Ground-state phase diagram of the hard-core lattice gas on the square lattice

The infinite square lattice consists of the integer points (x, y), with metric R² = x² + y². Each site has an occupation n = 0 or 1, and H = Σ V nᵢnⱼ − Σ μ nᵢ, counting each pair once, with couplings labelled by symmetry class. No two particles may form a pair of class 1, 2, 3 or 4.

class | R² | example | pairs per site
1 | 1 | (0,0) to (1,0) | 2
2 | 2 | (0,0) to (1,1) | 2
3 | 4 | (0,0) to (2,0) | 2
4 | 5 | (0,0) to (2,1) | 4
6 | 9 | (0,0) to (3,0) | 2
7 | 10 | (0,0) to (3,1) | 4

Bound the ground-state energy per site, E₀, for all real V₆, V₇ and μ.

With spatial averages θ = ⟨n⟩ and P = ⟨nᵢnⱼ⟩, the energy per site is E = −μθ + 2V₆P₆ + 4V₇P₇. An inequality that holds in every state of a small cluster can be averaged over all the cluster's symmetry images. That makes it a linear constraint on these moments in any configuration, periodic or not. Below, a, b, c, … are the values on a cluster's sites, in order, and brackets give the classes of their pairs.

On the 4-site cluster a (0,−1), b (0,0), c (3,0), d (0,1) [ab, ad, bd excluded; bc in class 6; ac, cd in 7], the integer N = a+b−c+d has ⟨N⟩ = 2θ and ⟨N²⟩ = 4θ − 2P₆ − 4P₇, so N(N−1) ≥ 0 gives L₁ = θ − P₆ − 2P₇ ≥ 0.
On the 11-site cluster a (1,−1), b (0,0), c (1,0), d (2,0), e (−1,1), f (0,1), g (1,1), k (2,1), l (0,2), m (1,2), o (2,2), add these lines, whose means follow the arrows:
  a + e − 2(b + c + d + f + g + k + l + m + o) → −16θ
  −(am + ek) → −2P₆
  ao + eo − (al + de) → 0, in class 7
  2(bo + dl) − 4ae → 0, in a further class 5, with R² = 8
Over 22 allowed states the least sum is −2, so L₂ = 1 − 8θ − P₆ ≥ 0.

These, with the obvious P₆ ≥ 0 and P₇ ≥ 0, enclose a polytope with 4 vertices. As E is linear, its least value at a vertex bounds E₀ from below.

vertex | k with Lₖ = 0 | θ | P₆ | P₇ | E
I | 1 | 0 | 0 | 0 | 0
II | 1, 2 | 1/8 | 0 | 1/16 | (2V₇ − μ)/8
III | 2 | 1/8 | 0 | 0 | −μ/8
IV | 1, 2 | 1/9 | 1/9 | 0 | (2V₆ − μ)/9

Periodic structures realize these:
I: the empty lattice.
II: particles only where 3x − y ≡ 0 mod 8 (8-site cell).
III: particles only at (0,0), with periods (2,2), (2,−2) (8-site 2√2×2√2 cell).
IV: particles only at (0,0), with periods (3,0), (0,3) (9-site 3×3 cell).

As all 4 are realized, the bound is always exact. A realized vertex is a ground state wherever no adjacent vertex (in brackets) is lower:
I: 2V₇ ≥ μ (II), μ ≤ 0 (III), 2V₆ ≥ μ (IV).
II: μ ≥ 2V₇ (I), V₇ ≤ 0 (III), 16V₆ + μ ≥ 18V₇ (IV).
III: μ ≥ 0 (I), V₇ ≥ 0 (II), 16V₆ + μ ≥ 0 (IV).
IV: μ ≥ 2V₆ (I), 18V₇ ≥ 16V₆ + μ (II), 16V₆ + μ ≤ 0 (III).

The last table starts from the box in which each moment has its own range, and admits the Lₖ by cluster size. It counts the region's vertices and those that a structure realizes. The searches whose results were kept took 0.1 s, with candidate clusters and inequalities already listed.

inequalities | vertices | realized | relative volume
none | 8 | 1 | 6910
up to 4 sites | 4 | 1 | 576
up to 11 sites | 4 | 4 | 1.00